First hole band in a continuum model of twisted bilayer WSe₂ at 4.5°, with a 40 meV bias

Take a moiré period of 4.2 nm and a mass of 0.43 mₑ, rounded so that a wave p = (h, j), in reciprocal vectors 60° apart, costs 264|p|² = 264(h² + hj + j²) meV. Summing over g = (1, 0), (−1, 1), (0, −1), and with illustrative couplings, one valley's holes see −42 Σ cos(g·r + 108°) + 20 in layer 1 and −42 Σ cos(g·r − 108°) − 20 in layer 2. Tunnelling out of layer 2 multiplies by −24 Σ exp(iq·r), over q = (−1/3, −1/3), (2/3, −1/3), (−1/3, 2/3). Bloch vector k has p = k + G + K in layer 1 and k + G − K in layer 2, with K = (1/3, 1/3). G is any reciprocal vector. With bands E₁(k) ≤ E₂(k) ≤ …, bound the first one's width W and the gap Δ = min E₂ − max E₁, and test whether the band is topological.

Bounds not marked as approximate are rounded outwards (lower ones down, upper ones up), scaled squared distances up and margins down. Percentages and bounds on W and Δ come from the printed numbers.

The potential is at least −143.3 and the tunnelling at most 72 in norm, so H ≥ 264|p|² − 215.3. Using that on the waves beyond a cutoff, in the Schur complement, gives a lower matrix to set against Ritz's. At Γ and ±K, combine each wave with its turns by 120°, which takes (1, 0) to (−1, 1), and by 240°, weighted by 1, ωᵐ and ω²ᵐ, with ω = exp(2πi/3). H conserves this rotation index m, and the waves with |p|² ≤ 1/3 give these small matrices:

k | m | layer: diagonal entry | size of coupling | lowest level ≤ | with more waves
Γ | 0 | 1: 88 + 20 − 42 cos 108° ≈ 120.98; 2: 88 − 20 − 42 cos 108° ≈ 80.98 | 48 | 49.0 | [46.9, 47.0]
Γ | 1 | 1: 88 + 20 − 42 cos 228° ≈ 136.10; 2: 88 − 20 − 42 cos 228° ≈ 96.10 | 24 | 84.9 | [74.3, 74.4]
Γ | 2 | 1: 88 + 20 − 42 cos 348° ≈ 66.92; 2: 88 − 20 − 42 cos 348° ≈ 26.92 | 24 | 15.7 | [11.2, 11.3]
K | 0 | 1: 88 + 20 − 42 cos 108° ≈ 120.98; 2: −20 | 24√3 | −31.3 | [−40.5, −40.4]
K | 1 | 1: 88 + 20 − 42 cos 348° ≈ 66.92 | – | 67.0 | [54.9, 55.0]
K | 2 | 1: 88 + 20 − 42 cos 228° ≈ 136.103 | – | 136.2 | [119.4, 119.5]
−K | 0 | 1: 20; 2: 88 − 20 − 42 cos 108° ≈ 80.98 | 24√3 | −1.0 | [−8.5, −8.4]
−K | 1 | 2: 88 − 20 − 42 cos 348° ≈ 26.92 | – | 27.0 | [16.1, 16.2]
−K | 2 | 2: 88 − 20 − 42 cos 228° ≈ 96.103 | – | 96.2 | [84.2, 84.3]

In the whole zone |k| ≤ 1/√3, and one lower matrix serves for all levels below 56 if the omitted waves lie higher:

waves | omitted waves at least | upper − lower for E₁ and E₂ at the corners
24 | 264(√(13/3) − 1/√3)² − 215.3 ≈ 382 | up to about 1.1
42 | 264(√(19/3) − 1/√3)² − 215.3 ≈ 778 | up to about 0.016

The rotations and a mirror with complex conjugation leave 1/6 of the zone, a triangle with corners Γ = (0, 0), K′ = (2/3, −1/3) and K = (1/3, 1/3) (K′ is equivalent to −K). Cut it into cells, and let μ ≤ E₁ be the lower matrix's least eigenvalue. For any point c, μ − 264|k − c|² is concave in k, so its least value at the corners bounds the whole cell. With rounded entries, four triangles give E₁ ≥ −43.9:

corners | μ there | c | 264 × squared distance to c | least difference
Γ, (1/3, −1/6), (1/6, 1/6) | 11.2, −2.7, −22.0 | (0.18, 0.15) | 21.7, 19.9, 0.1 | −22.6
(1/6, 1/6), (1/3, −1/6), K | −22.0, −2.7, −40.5 | (0.33, 0.23) | 10.9, 41.2, 3.0 | −43.9
(1/3, −1/6), (1/2, 0), K | −2.7, −23.5, −40.5 | (0.33, 0.23) | 41.2, 11.3, 3.0 | −43.9
(1/3, −1/6), K′, (1/2, 0) | −2.7, −8.5, −23.5 | (0.53, −0.05) | 19.9, 16.0, 0.6 | −24.5

From above, freeze each cell's lowest state at its centre. Its energy is convex in k, so the corners prove E₁ ≤ 22.1:

corners | frozen state's energy there
Γ, (1/6, −1/12), (1/6, 1/6) | 22.1, 10.6, −12.6
(1/6, −1/12), (1/3, −1/6), (1/6, 1/6) | 10.5, 5.1, −12.9
(1/6, 1/6), (1/3, −1/6), K | −21.3, 16.1, −36.5
(1/3, −1/6), K′, K | 8.4, 21.6, −22.2

E₂ is bounded from below like E₁, after adding to the lower matrix a large multiple of the projector on the centre's lowest state, which has rank one. Conversely, E₁ ≤ −40.432 at K, E₁ ≥ 11.279 at Γ and E₂ ≤ 14.078 at about (0.589, −0.177), found by the bisection below, so Δ ≤ 2.799 and W ≥ 51.711. The slack is the distance to that, as a share of it. Now bisect the worst cell repeatedly, each half keeping its parent's bound if that is better. Here the corner values and distances aren't rounded.

triangles, at most | min E₁ ≥ | max E₁ ≤ | min E₂ ≥ | W ≤ | slack | time
4 | −43.5 | 22.1 | 5.5 | 65.6 | 27% | 77 ms
16 | −40.45 | 11.52 | 12.00 | 51.97 | 0.50% | 0.4 s
64 | −40.442 | 11.281 | 14.038 | 51.723 | 0.023% | 1.2 s

So 51.711 ≤ W ≤ 51.723 and 2.757 ≤ Δ ≤ 2.799 meV. The band is isolated, with Δ/W ≥ 0.053, and has m = 2, 0 and 0 at Γ, K and −K. Up to sign, their sum is the Chern number modulo 3, so it isn't zero.

As the tunnelling varies from its 24 meV, these are the lowest state's m and the least margin by which it lies below the next:

tunnelling | Γ | K | −K
2 | 2, by 40 | 0, by 90 | 0, by 10
5 | 2, by 40 | 0, by 90 | 0, by 11
12 | 2, by 43 | 0, by 91 | 0, by 14
30 | 2, by 28 | 0, by 97 | 0, by 30